Error bounds on the C2–C3 spin correlation in 3-chlorofuran

3-Chlorofuran, C₄H₃ClO, is the planar ring O–CH–C(Cl)–CH–CH, numbered 1 to 5 in that order, with Cl6 on C3. The ring atoms lie on a circle in the yz plane, with z pointing from its centre to O1 and numbers increasing from +z towards +y, and outside bonds are radial. It has O1–C2 = 1.34, C2–C3 = 1.38, C3–C4 = 1.43, C4–C5 = 1.37, C5–O1 = 1.34, C3–Cl6 = 1.73 and C–H = 1.09 Å. Ĥ is the Coulomb Hamiltonian of 8 π electrons (44 more are frozen) in 6 orbitals: π₁² π₂² π₃² π₄² of Hartree–Fock (RHF) in cc-pVDZ, and the 2 virtual π combinations closest to the STO-3G space. Its rounded integrals define a finite-basis problem, not the continuum one. Energies are in mEh, with totals counted from E(RHF) = −687.553 Eh. The Fock levels are π₁ −659 (60% on O1), π₂ −509 (70% on Cl6), π₃ −388 (38% on C4), π₄ −325 (37% on C2), π₅ 237 (34% on C2) and π₆ 331 (38% on C4). Percentages are uncertified weights of orbitals on atoms and, below, of vectors in excitations i → a of the RHF determinant (only the largest are listed).

ψ is the lowest of 105 ¹A′ states (in Cs), and A is the C2–C3 spin correlation, the scalar product of the π spins on the two atoms. Operators are projected on these states. Atomic orbitals are the valence STO-3G functions, projected on the active orbitals and Löwdin-orthogonalized. Enclose ⟨A⟩ in ψ from the means E, a and standard deviations σ, Δ of Ĥ, A in trial states φ: Ritz vectors in the Hartree–Fock determinant's Krylov spaces. A sharp floor under the second level may be used. Bounds are rounded outwards. Widths are taken from the printed bounds; other table entries, intermediate steps and diagnostics use unrounded values.

As an exception, ratios quoted in the text come from the printed numbers. Bounds on sin θ and the margin after ± are rounded up, and the worst-case cos θ down.

On the ¹A′ states, verified factorizations give A₋ = −0.75 ≤ A ≤ A₊ = 0.25. The determinant's Δ² = 0.358² is 11% π₄² → π₅ π₆, 8.4% π₂ π₄ → π₅ π₆ and 8.2% π₁ π₄ → π₅ π₆, and its σ² = 203² is 18% π₃ π₄ → π₅ π₆, 16% π₄² → π₅² and 10% π₄² → π₆². The second ¹A′ level (38% π₃ → π₅), rounded down, is β = 263. A verified Cholesky factorization of Ĥ − β plus a rank-one term proves that only ψ lies below it (this step needs the whole matrix, and is not timed below).

Write ψ = φ cos θ + χ sin θ, with χ ⊥ φ. Any admixture of levels above β adds to the spread of φ's energy, so (Temple, Eckart) tan θ ≤ σ/(β − E), which for Krylov 2 is 77.69/(263 + 44.4): at worst, sin θ = 0.2451 and cos θ = 0.9694. If B ⪰ 0 has mean b in φ, Cauchy–Schwarz gives ⟨B⟩ ≥ ⟨ψ|B|φ⟩²/b ≥ (b cos θ − Δ sin θ)²/b for a positive bracket (Weinhold). Here a = −0.319 and Δ = 0.3797. For B = A + 0.75 the bracket is 0.431×0.9694 − 0.3797×0.2451 = 0.325, so ⟨A⟩ ≥ −0.75 + 0.325²/0.431 ≈ −0.51. For B = 0.25 − A the bracket is 0.569×0.9694 − 0.3797×0.2451 = 0.459, so ⟨A⟩ ≤ 0.25 − 0.459²/0.569 ≈ −0.12. Without Δ, the bound a ± (A₊ − A₋) sin θ = −0.319 ± 0.246 is 1.3 times as wide.

The same steps for each trial state, with the milliseconds taken to find it, give:
φ | dimension | ms | E | σ | a | Δ | sin θ ≤ | lower | upper
RHF | 1 | <0.1 | 0.0 | 203 | −0.245 | 0.358 | 0.611 | −0.69 | 0.19
Krylov 2 | 2 | 0.3 | −44.4 | 77.7 | −0.319 | 0.380 | 0.246 | −0.51 | −0.12
Krylov 4 | 4 | 0.4 | −49.7 | 14.7 | −0.342 | 0.383 | 0.0470 | −0.379 | −0.305
Krylov 6 | 6 | 0.5 | −49.9 | 3.04 | −0.344 | 0.384 | 0.00971 | −0.352 | −0.336
Krylov 8 | 8 | 0.6 | −49.9 | 0.560 | −0.3449 | 0.384 | 0.00179 | −0.3463 | −0.3435
Krylov 12 | 12 | 0.7 | −49.9 | 0.0465 | −0.34501 | 0.384 | 0.000149 | −0.34512 | −0.34489

The RHF value, −0.245072, is first excluded by Krylov 4, and Krylov 12 proves that correlation in this space lowers ⟨A⟩ by 0.09981 to 0.10005. ⟨A⟩ is negative, as Krylov 2 is the first to prove. Since separable states of two orbitals cannot go below −1/4, these two are entangled. The width at Krylov 12 is 0.23% of 0.100, the distance from RHF's −0.245 to the uncertified true −0.345.

Diagonalization (uncertified) gives E₀ = −49.86 and ⟨A⟩ = −0.345027, and locates the slack. For some of the trial states, the table compares the bound on sin θ that an exact E₀ would allow with the true value, and then shows what the error χ is made of and how much it changes ⟨A⟩:
φ | E − E₀ | Eckart's √((E − E₀)/(β − E₀)) | true sin θ | χ | unsigned cosine of χ and (A − a)φ | linear term, sin 2θ ⟨χ, Aφ⟩ | ⟨A⟩ − a
Krylov 2 | 5.5 | 0.14 | 0.082 | 82% doubles | 0.42 | −0.026 | −0.026
Krylov 4 | 0.20 | 0.026 | 0.016 | 57% doubles | 0.21 | −0.0027 | −0.0026
Krylov 6 | 0.0077 | 0.0050 | 0.0033 | 75% singles | 0.24 | −0.00061 | −0.00061
Krylov 8 | 0.00032 | 0.0011 | 0.00071 | 46% singles | 0.27 | −0.00015 | −0.00014

At Krylov 4, the bound on sin θ is 2.9 times the truth: it allows for an error only 313 above E₀, while the root-mean-square excitation is 902.

With Krylov 12's sin θ ≤ 0.000149, the same quantity at some other places is bounded too:
place | range | RHF | a | Δ | lower | upper
O1–C2 | [−0.75, 0.25] | −0.0689 | −0.07357 | 0.243 | −0.07365 | −0.07350
C3–C4 | [−0.75, 0.25] | −0.0881 | −0.12468 | 0.354 | −0.12479 | −0.12457
C4–C5 | [−0.75, 0.25] | −0.2557 | −0.35649 | 0.384 | −0.35661 | −0.35638
C5–O1 | [−0.75, 0.25] | −0.0704 | −0.07598 | 0.245 | −0.07606 | −0.07590
C3–Cl6 | [−0.75, 0.25] | −0.0122 | −0.009664 | 0.0847 | −0.009690 | −0.009639
O1–C3 | [−0.75, 0.25] | −0.0229 | −0.02636 | 0.206 | −0.02643 | −0.02630
O1–C4 | [−0.75, 0.25] | −0.0231 | −0.02556 | 0.206 | −0.02563 | −0.02550

This proves the order C4–C5 < C2–C3 < C3–C4 < C5–O1 < O1–C2 < O1–C3 < O1–C4 < C3–Cl6.